Magnetization steps of spins 3/2 on a pair of 5-rings joined by one bond

All 10 sites have spin s = 3/2. H = Σ J Sᵢ·Sⱼ over 11 bonds:
J = 3 on 3–4, 8–9
J = 1 on 1–2, 1–5, 1–6, 2–3, 4–5, 6–7, 6–10, 7–8, 9–10
Bound the lowest energy E(S) of each total spin. With M the total Sᶻ, which M are provably the ground state's in H − hM?

Bounds on E(S) are rounded outwards (lower ones down, upper ones up), and the largest ε is rounded up. Gaps, steps and percentages come from the printed numbers.

The polarized state has E(15) = 9×2.25 + 2×6.75 = 33.75. A magnon Σ uᵢS⁻ᵢ lowers this by ε if εuᵢ = Σⱼ J sⱼ(uᵢ − uⱼ). Here Σⱼ J sⱼ is 4.5 on {1,6}, 3 on {2,5,7,10} and 6 on {3,4,8,9}, which leads to ε(ε − 3)(ε² − (15/2)ε + 9/4)(ε² − (15/2)ε + 45/4)(ε² − (27/2)ε + 117/4)² = 0. The largest ε is the top root of ε² − (27/2)ε + 117/4, just under 10.7889 (2-fold). With each spin split into 2s spins 1/2, magnons are bosons whose hard cores and SᶻSᶻ repulsion (J > 0) only raise the energy, so E(15 − k) ≥ 33.75 − 10.7889k, and ε is the saturation field.

For S = 13, split H − 10M into solvable pieces, whose minima add up to a lower bound. S(A) sums the spins on the sites A, and a ⊗ b → c gives the sizes of two spins and of their sum. M′ is a piece's own M:
  S₁·S₆ − 3M′ is least at 3/2 ⊗ 3/2 → 2: −0.75 − 3×2 = −6.75
  S₃·S₄ − 2M′ is least at 3/2 ⊗ 3/2 → 1: −2.75 − 2×1 = −4.75; likewise S₈·S₉
  S₁·S(2,5) − 5M′ is least at 3/2 ⊗ 3 → 9/2: 4.5 − 5×(9/2) = −18; likewise S₆·S(7,10)
  S₃·S(2,4) − 4M′ is least at 3/2 ⊗ 3 → 7/2: 0 − 4×(7/2) = −14; likewise S₄·S(3,5), S₈·S(7,9) and S₉·S(8,10)
Bonds in several pieces get their full J: 3×1 = 3 on 3–4 (and bonds equivalent by symmetry). The pieces' fields total 5 + 3 = 8 on 1, 6; 5 + 4 = 9 on 2, 5, 7, 10; 2×4 + 2 = 10 on 3, 4, 8, 9. The field missing on single spins costs at most 2×2×(3/2) + 4×1×(3/2) = 12. The sum is −6.75 − 2×4.75 − 2×18 − 4×14 − 12 = −120.25, so at M = S, E(S) ≥ −120.25 + 10S.

A moment bound minimizes ⟨H⟩ requiring only ⟨O†O⟩ ≥ 0 for spin polynomials O of a given degree (at degree 3, scalars and vectors on connected sites), and that S² acts as S(S+1) in the moments used. From degree 2 it also uses two facts about a sector's lowest state: ⟨[H, Sᵢ·Sⱼ×Sₖ]⟩ = 0, and ⟨[O, [H, O]]⟩ ≥ 0 for O = Σ c Sᵢ·Sⱼ. At S = 13 the sizes are 12 (<0.1 s), 197 (0.2 s) and 479 (0.5 s) moments. Certified bounds on E(S), with the pieces retuned for each S:
S | multiplets | magnons ≥ | pieces ≥ | degree 1 ≥ | degree 2 ≥ | degree 3 ≥ | trial ≤
14 | 9 | 22.961 | 21.750 | 4.587 | 22.220 | 22.957 | 22.962
13 | 45 | 12.172 | 9.750 | −3.160 | 12.155 | 12.172 | 12.173
12 | 165 | 1.383 | 0.750 | −10.262 | 3.529 | 3.571 | 4.288
11 | 485 | −9.406 | −8.250 | −16.719 | −3.973 | −3.634 | −3.598
10 | 1197 | −20.195 | −15.750 | −22.530 | −10.763 | −10.477 | −10.394
9 | 2553 | −30.984 | −22.250 | −27.697 | −16.878 | −16.508 | −16.128
8 | 4785 | −41.773 | −27.750 | −32.226 | −22.316 | −21.868 | −20.979
7 | 7965 | −52.562 | −33.250 | −36.122 | −27.051 | −26.547 | −25.794
6 | 11,845 | −63.351 | −38.250 | −39.401 | −31.017 | −30.497 | −30.156
5 | 15,753 | −74.139 | −42.650 | −42.085 | −34.081 | −33.611 | −33.359
4 | 18,657 | −84.928 | −44.750 | −44.209 | −36.231 | −35.858 | −35.456
3 | 19,425 | −95.717 | −45.750 | −45.818 | −37.690 | −37.404 | −36.880
2 | 17,225 | −106.506 | −45.750 | −46.965 | −38.625 | −38.389 | −38.036
1 | 11,925 | −117.295 | −45.750 | −47.699 | −39.141 | −38.948 | −38.830
0 | 4269 | −128.084 | −45.750 | −48.056 | −39.370 | −39.199 | −39.152

Relative to the spectrum's width, about 33.75 + 39.152 = 72.902, the worst gaps to the trial energies are 122% for magnons (at S = 0), 13% for pieces (at S = 4), 25% for degree 1 (at S = 14), 1.8% for degree 2 (at S = 8) and 1.2% for degree 3 (at S = 8).

M = S is lowest wherever its trial energy − hS is below the lower bound − hS′ of every other spin S′. That proves these steps below saturation:
  M = 0 between h = 0 and −38.948 + 39.152 = 0.204
  M = 1 between h = −38.83 + 39.199 = 0.369 and −38.389 + 38.83 = 0.441
  M = 5 between h = −33.359 + 35.858 = 2.499 and −30.497 + 33.359 = 2.862
  M = 6 between h = −30.156 + 33.611 = 3.455 and −26.547 + 30.156 = 3.609
  M = 10 between h = −10.394 + 16.508 = 6.114 and −3.634 + 10.394 = 6.76
  M = 11 between h = −3.598 + 10.477 = 6.879 and 3.571 + 3.598 = 7.169
  M = 13 between h = 12.173 − 3.571 = 8.602 and 22.961 − 12.173 = 10.788
The widest of these, at 13/15 of the full M, spans 20% of the saturation field. The table leaves M = 2, 3, 4, 7, 8, 9, 12 and 14 undecided.